A one-dimensional complex A₂B₂C with contact forces

The real line holds two bosons A of mass 3 and charge −1, two bosons B of mass 1 and charge 1 and one particle C of mass 2 and charge 6. H = Σpᵢ²/2mᵢ + Σgᵢⱼδ(xᵢ − xⱼ) over ten pairs (ħ = 1), with the charges' products g(AA) = 1, g(AB) = −1, g(AC) = −6, g(BB) = 1 and g(BC) = 6. Is A₂B₂C stable, and where is the bottom E of its spectrum?

Decimal bounds are rounded outwards (lower ones down, upper ones up). Percentages come from the printed bounds.

A pair of reduced mass μ has the cusp exp(−κ|x|), with κ = −μg: κ(AA) = −1 × 3/2 = −3/2, κ(AB) = 1 × 3/4 = 3/4, κ(AC) = 6 × 6/5 = 36/5, κ(BB) = −1 × 1/2 = −1/2 and κ(BC) = −6 × 2/3 = −4. So AB is bound at −½ × 3/4 × 1 = −3/8 and AC is bound at −½ × 36/5 × 6 = −108/5.

Hall–Post: the internal kinetic energy is the sum of the pairs' relative ones with weights (mᵢ + mⱼ)/10, and each weight divides that pair's energy. Dropping the AA, BB and BC repulsion leaves E ≥ −4 × (3/8)/(2/5) − 2 × (108/5)/(1/2) = −1803/20 = −90.1500.

Barta: E is at least the least Hψ/ψ of any positive ψ. The product ψ of the ten cusps cancels every δ, and decays in each gap at the rate a = Σκ of the pairs spanning it. With vᵢ = −∂ᵢ ln ψ/mᵢ, the 16 orderings up to reflection have
ordering | a | v | Hψ/ψ = −Σ½mv²
AABBC | 36/5, 87/5, 57/5, 32/5 | −12/5, −17/5, 6, 5, 16/5 | −1668/25
AABCB | 36/5, 87/5, 57/5, −3 | −12/5, −17/5, 6, 36/5, −3 | −2508/25
AACBB | 36/5, 87/5, −5, −3 | −12/5, −17/5, 56/5, −2, −3 | −3948/25
ABABC | 36/5, 27/10, 57/5, 32/5 | −12/5, 9/2, −29/10, 5, 16/5 | −1353/25
ABACB | 36/5, 27/10, 57/5, −3 | −12/5, 9/2, −29/10, 36/5, −3 | −2193/25
ABBAC | 36/5, 27/10, −4/5, 32/5 | −12/5, 9/2, 7/2, −12/5, 16/5 | −4377/100
ABBCA | 36/5, 27/10, −4/5, 36/5 | −12/5, 9/2, 7/2, −4, 12/5 | −4953/100
ABCAB | 36/5, 27/10, 27/10, −3 | −12/5, 9/2, 0, 19/10, −3 | −717/25
ABCBA | 36/5, 27/10, 27/10, 36/5 | −12/5, 9/2, 0, −9/2, 12/5 | −3753/100
ACABB | 36/5, −4/5, −5, −3 | −12/5, 4, 7/5, −2, −3 | −852/25
ACBAB | 36/5, −4/5, 27/10, −3 | −12/5, 4, −7/2, 19/10, −3 | −1017/25
BAABC | −3, 27/10, 57/5, 32/5 | 3, −19/10, −29/10, 5, 16/5 | −4527/100
BAACB | −3, 27/10, 57/5, −3 | 3, −19/10, −29/10, 36/5, −3 | −7887/100
BABAC | −3, 27/10, −4/5, 32/5 | 3, −19/10, 7/2, −12/5, 16/5 | −873/25
BACAB | −3, 27/10, 27/10, −3 | 3, −19/10, 0, 19/10, −3 | −1983/100
BBAAC | −3, −5, −4/5, 32/5 | 3, 2, −7/5, −12/5, 16/5 | −708/25
The least value, in AACBB, proves E ≥ −3948/25 = −157.9200. The rate between B₂ and A₂C is −5, so ψ is not normalizable and is no trial state.

The v need not be a gradient. Squaring ∂ᵢ + mᵢvᵢ proves E ≥ −max Σ½mv² whenever the separation speeds of two neighbours, before and after their exchange, add up to at least −2g: −2 for AA, 2 for AB, 12 for AC, −2 for BB and −12 for BC. The optimum rounds to this, with v reversed and negated in mirror images.
ordering | v | Σ½mv²
AABBC | −1.98, −0.73, 2.78, 4.25, 0.56 | 19.889
AABCB | −1.97, −1.44, 5.81, 1.66, 1.11 | 29.18145
AACBB | −1.41, −2.41, 5.73, 0, 0 | 44.5272
ABABC | −2.07, −0.67, −0.41, 5.43, 1.33 | 23.4153
ABACB | −1.9, 2.08, −2.26, 4.82, 0.76 | 38.7608
ABBAC | −1.87, 0.38, 0.69, −1.63, 4.73 | 31.91385
ABBCA | −1.75, 1.36, 2.03, −3.47, 2.92 | 32.4095
ABCAB | −3.01, 3.21, −2.36, 2.88, 1.93 | 38.61585
ABCBA | −1.6, 2.95, 0, −2.95, 1.6 | 16.3825
ACABB | −3.86, 0, 3.86, 0.01, 0.01 | 44.6989
ACBAB | −3.32, 2.1, −3.79, 2.37, 2.48 | 39.6262
BAABC | −3.58, −1.07, −1, 6.19, 1.82 | 32.096
BAACB | 0, −1.41, −2.41, 5.73, 0 | 44.5272
BABAC | −2.42, −1.41, 2.49, −1.94, 4.97 | 39.3567
BACAB | 0, −3.86, 0, 3.86, 0 | 44.6988
BBAAC | 0, 0, −1.41, −2.41, 5.73 | 44.5272
In AACBB, for instance, AA has 2 × (−1) = −2, AC has 8.14 + 3.86 = 12 with ACABB, CB has −5.73 − 4.15 = −9.88 with AABCB and BB has 2 × 0 = 0. Hence E ≥ −44.6989.

For an upper bound, let the rate in a gap depend freely on the two groups that it separates: a = 8 for A–AB₂C, 0.01 for B–A₂BC, 12.9 for C–A₂B₂, 12.9 for A₂–B₂C, 8 for AB–ABC, 7.9 for AC–AB₂, 0.01 for B₂–A₂C and 12.9 for BC–A₂B.
ordering | probability, rounded to sum to 1 | v | Σ½mv² | contacts Σga
AABBC | under 0.0001 | −8/3, −49/30, 0, 0, 6.45 | 56.27 | 8 − 12.9 + 12.9 + 77.4 = 85.4
AABCB | 0.0001 | −8/3, −49/30, 0, 6.445, 0.01 | 56.21 | 8 − 12.9 + 77.4 + 0.06 = 72.56
AACBB | 0.1832 | −8/3, −49/30, 6.445, 0, 0.01 | 56.21 | 8 − 77.4 + 0.06 + 0.01 = −69.33
ABABC | under 0.0001 | −8/3, 0, −49/30, 0, 6.45 | 56.27 | −8 − 8 − 12.9 + 77.4 = 48.5
ABACB | 0.0002 | −8/3, 0, −49/30, 6.445, 0.01 | 56.21 | −8 − 8 − 77.4 + 0.06 = −93.34
ABBAC | under 0.0001 | −8/3, 0, 0.1, −5/3, 6.45 | 56.44 | −8 + 8 − 7.9 − 77.4 = −85.3
ABBCA | under 0.0001 | −8/3, 0, 0.1, −0.05, 8/3 | 21.34 | −8 + 8 + 47.4 − 48 = −0.6
ABCAB | 0.0004 | −8/3, 0, 0, 799/300, 0.01 | 21.31 | −8 + 48 − 48 − 0.01 = −8.01
ABCBA | under 0.0001 | −8/3, 0, 0, 0, 8/3 | 21.33 | −8 + 48 + 48 − 8 = 80
ACABB | 0.2991 | −8/3, 0.05, 2.63, 0, 0.01 | 21.04 | −48 − 47.4 − 0.01 + 0.01 = −95.4
ACBAB | 0.0004 | −8/3, 0.05, −0.1, 799/300, 0.01 | 21.31 | −48 + 47.4 − 8 − 0.01 = −8.61
BAABC | 0.0001 | −0.01, −799/300, −49/30, 0, 6.45 | 56.24 | −0.01 + 8 − 12.9 + 77.4 = 72.49
BAACB | 0.1832 | −0.01, −799/300, −49/30, 6.445, 0.01 | 56.18 | −0.01 + 8 − 77.4 + 0.06 = −69.35
BABAC | 0.0002 | −0.01, −799/300, 0.1, −5/3, 6.45 | 56.41 | −0.01 − 8 − 7.9 − 77.4 = −93.31
BACAB | 0.1476 | −0.01, −799/300, 0, 799/300, 0.01 | 21.28 | −0.01 − 48 − 48 − 0.01 = −96.02
BBAAC | 0.1855 | −0.01, 0, −2.63, −5/3, 6.45 | 56.14 | 0.01 − 0.01 + 7.9 − 77.4 = −69.5
The unrounded entries give E ≤ −40.5376, and sums of 3, 8 and 24 such functions, with identical particles told apart and then symmetrized, give −41.3270, −41.5771 and −41.6645 (2.3 s).

Against E ≤ −41.6645, relative gaps are 116% for Hall–Post, 279% for Barta and 7.0% for the unrounded v, whose bound is −44.5841 (20 ms). Dropping the AA repulsion lowers that to −48.001. Dropping the BB repulsion costs less than 0.002. Dropping the BC repulsion lowers that to −46.731.

The same bound on the fragments gives thresholds of at least −44.5841 for B + A₂BC, at least −44.5841 for B₂ + A₂C, at least −22.1770 for AC + AB₂, at least −21.9751 for AB + ABC, at least −21.6001 for A + AB₂C, at least −1.3074 for C + A₂B₂, at least −0.8188 for BC + A₂B and 0 for A₂ + B₂C. The upper bound is not below the value for B + A₂BC, so stability is left open.